A sum of squares for eight Majorana fermions with five couplings

The γᵢ are Hermitian, with γᵢγⱼ + γⱼγᵢ = 2δᵢⱼ, and act on 16 states, of both fermion parities. A string is a Hermitian product such as iγ₁γ₂, and squares to 1. Enclose the lowest eigenvalue E₀ of
  (a) H = −iγ₁γ₅ + γ₂γ₃γ₄γ₈ + γ₂γ₅γ₆γ₈ − γ₂γ₆γ₇γ₈ + γ₃γ₄γ₆γ₈
  (b) H = iγ₁γ₅ + 4γ₂γ₃γ₄γ₈ + 2γ₂γ₅γ₆γ₈ + 4γ₂γ₆γ₇γ₈ − 3γ₃γ₄γ₆γ₈
  (c) H = −2iγ₁γ₅ + γ₂γ₃γ₄γ₈ + γ₂γ₅γ₆γ₈ − γ₂γ₆γ₇γ₈ − γ₃γ₄γ₆γ₈

Bounds are rounded outwards (lower ones down, upper ones up). Unless stated otherwise, percentages come from the rounded numbers as printed.

(a) Giving each term its own lowest eigenvalue, E₀ ≥ −5. The aim is to write the energy as a constant plus squares A†A, whose means cannot be negative. Take
  A₁ = 4 + 9γ₂γ₅γ₆γ₈ + 4γ₅γ₇ − 4iγ₁γ₂γ₆γ₈
    A₁†A₁ = 129 + 72γ₂γ₅γ₆γ₈ − 72γ₂γ₆γ₇γ₈ − 72iγ₁γ₅ − 32iγ₁γ₂γ₅γ₆γ₇γ₈
  A₂ = 2γ₂ + 2γ₆ + 3γ₃γ₄γ₈
    A₂†A₂ = 17 + 12γ₂γ₃γ₄γ₈ + 12γ₃γ₄γ₆γ₈
Let W = A₁†A₁ + 6A₂†A₂, and compare it with the energy term by term:
operator | coefficient in W | in 72H
iγ₁γ₅ | −72 | −72
γ₂γ₃γ₄γ₈ | 6·12 = 72 | 72
γ₂γ₅γ₆γ₈ | 72 | 72
γ₂γ₆γ₇γ₈ | −72 | −72
γ₃γ₄γ₆γ₈ | 6·12 = 72 | 72
iγ₁γ₂γ₅γ₆γ₇γ₈ | −32 | 0
1 | 129 + 6·17 = 231 | 0
So 72H = W − 231 + 32iγ₁γ₂γ₅γ₆γ₇γ₈. As ⟨W⟩ ≥ 0 and no string's mean exceeds 1 in size, E₀ ≥ (−231 − 32)/72 = −263/72 ≥ −3.6528.

For an upper bound, start from the uniform mixture with iγ₁γ₅ = γ₂γ₆γ₇γ₈ = 1, γ₂γ₃γ₄γ₈ = −1. With c = cos θ and s = sin θ, U = exp(iθG/2) has U†PU = cP + i·sPG if P anticommutes with G. Apply U in turn for
  G = iγ₂γ₆, c₁ = 21/29, s₁ = 20/29
  G = iγ₅γ₇, c₂ = 15/17, s₂ = −8/17
Only products of the fixed strings have nonzero means in the starting state, so ⟨iγ₁γ₅⟩ = ⟨γ₂γ₆γ₇γ₈⟩ = c₂ = 15/17, ⟨γ₂γ₃γ₄γ₈⟩ = −c₁ = −21/29, ⟨γ₂γ₅γ₆γ₈⟩ = s₂ = −8/17, ⟨γ₃γ₄γ₆γ₈⟩ = −s₁ = −20/29. This gives ⟨H⟩ = −15/17 − 21/29 − 8/17 − 15/17 − 20/29 = −1799/493 ≤ −3.6490.

Hence −3.6528 ≤ E₀ ≤ −3.6490, a gap of 0.10% of the trial energy's depth below the spectrum's mean (at 0). Numerically (uncertified) E₀ ≈ −3.65028, so the lower bound has 66% of the slack. Of the unrounded lower bound's slack in the ground state, in shares rounded to add up, the squares in turn hold 2%, 98%, and the leftover terms 0%.

(b) Term by term, E₀ ≥ −14. Take
  A₁ = 2 + 5γ₂γ₅γ₆γ₈ − 4γ₅γ₇ + iγ₁γ₂γ₆γ₈
    A₁†A₁ = 46 + 20γ₂γ₅γ₆γ₈ + 40γ₂γ₆γ₇γ₈ + 10iγ₁γ₅ − 8iγ₁γ₂γ₅γ₆γ₇γ₈
  A₂ = 5γ₄ + 4γ₂γ₃γ₈ + 3γ₃γ₆γ₈
    A₂†A₂ = 50 + 40γ₂γ₃γ₄γ₈ − 30γ₃γ₄γ₆γ₈
Let W = A₁†A₁ + A₂†A₂:
operator | in W | in 10H
iγ₁γ₅ | 10 | 10
γ₂γ₃γ₄γ₈ | 40 | 40
γ₂γ₅γ₆γ₈ | 20 | 20
γ₂γ₆γ₇γ₈ | 40 | 40
γ₃γ₄γ₆γ₈ | −30 | −30
iγ₁γ₂γ₅γ₆γ₇γ₈ | −8 | 0
1 | 46 + 50 = 96 | 0
So 10H = W − 96 + 8iγ₁γ₂γ₅γ₆γ₇γ₈. Thus E₀ ≥ (−96 − 8)/10 = −52/5 = −10.4.

For an upper bound, start from the uniform mixture with iγ₁γ₅ = γ₂γ₃γ₄γ₈ = γ₂γ₆γ₇γ₈ = −1. Apply U in turn for
  G = iγ₂γ₆, c₁ = 4/5, s₁ = −3/5
  G = iγ₅γ₇, c₂ = 12/13, s₂ = 5/13
Then ⟨iγ₁γ₅⟩ = ⟨γ₂γ₆γ₇γ₈⟩ = −c₂ = −12/13, ⟨γ₂γ₃γ₄γ₈⟩ = −c₁ = −4/5, ⟨γ₂γ₅γ₆γ₈⟩ = −s₂ = −5/13, ⟨γ₃γ₄γ₆γ₈⟩ = −s₁ = 3/5. This gives ⟨H⟩ = −12/13 + 4·(−4/5) + 2·(−5/13) + 4·(−12/13) − 3·(3/5) = −135/13 ≤ −10.3846.

Hence −10.4 ≤ E₀ ≤ −10.3846, a gap of 0.15% of the trial energy's depth below the spectrum's mean (at 0). Numerically E₀ ≈ −10.3852, so the lower bound has 96% of the slack. The squares hold 100%, 0%, and the leftover terms 0%.

(c) Term by term, E₀ ≥ −6. Take
  A₁ = 3γ₂γ₆γ₇γ₈ − 2γ₂γ₃γ₄γ₇ − 2γ₃γ₄γ₆γ₇
    A₁² = 17 − 12γ₃γ₄γ₆γ₈ + 12γ₂γ₃γ₄γ₈
  A₂ = 1 + 3γ₂γ₅γ₆γ₈ + γ₅γ₇ − 2iγ₁γ₂γ₆γ₈
    A₂†A₂ = 15 + 6γ₂γ₅γ₆γ₈ − 6γ₂γ₆γ₇γ₈ − 12iγ₁γ₅ − 4iγ₁γ₂γ₅γ₆γ₇γ₈
Let W = A₁² + 2A₂†A₂:
operator | in W | in 12H
iγ₁γ₅ | 2·(−12) = −24 | −24
γ₂γ₃γ₄γ₈ | 12 | 12
γ₂γ₅γ₆γ₈ | 2·6 = 12 | 12
γ₂γ₆γ₇γ₈ | 2·(−6) = −12 | −12
γ₃γ₄γ₆γ₈ | −12 | −12
iγ₁γ₂γ₅γ₆γ₇γ₈ | 2·(−4) = −8 | 0
1 | 17 + 2·15 = 47 | 0
So 12H = W − 47 + 8iγ₁γ₂γ₅γ₆γ₇γ₈. Thus E₀ ≥ (−47 − 8)/12 = −55/12 ≥ −4.5834.

For an upper bound, start from the uniform mixture with iγ₁γ₅ = γ₂γ₆γ₇γ₈ = 1, γ₂γ₃γ₄γ₈ = −1. Apply U in turn for
  G = iγ₂γ₆, c₁ = 21/29, s₁ = −20/29
  G = iγ₅γ₇, c₂ = 24/25, s₂ = −7/25
Then ⟨iγ₁γ₅⟩ = ⟨γ₂γ₆γ₇γ₈⟩ = c₂ = 24/25, ⟨γ₂γ₃γ₄γ₈⟩ = −c₁ = −21/29, ⟨γ₂γ₅γ₆γ₈⟩ = s₂ = −7/25, ⟨γ₃γ₄γ₆γ₈⟩ = −s₁ = 20/29. This gives ⟨H⟩ = −2·(24/25) − 21/29 − 7/25 − 24/25 − 20/29 = −3316/725 ≤ −4.5737.

Hence −4.5834 ≤ E₀ ≤ −4.5737, a gap of 0.21% of the trial energy's depth below the spectrum's mean (at 0). Numerically E₀ ≈ −4.57649, so the lower bound has 71% of the slack. The squares hold 36%, 64%, and the leftover terms 0%.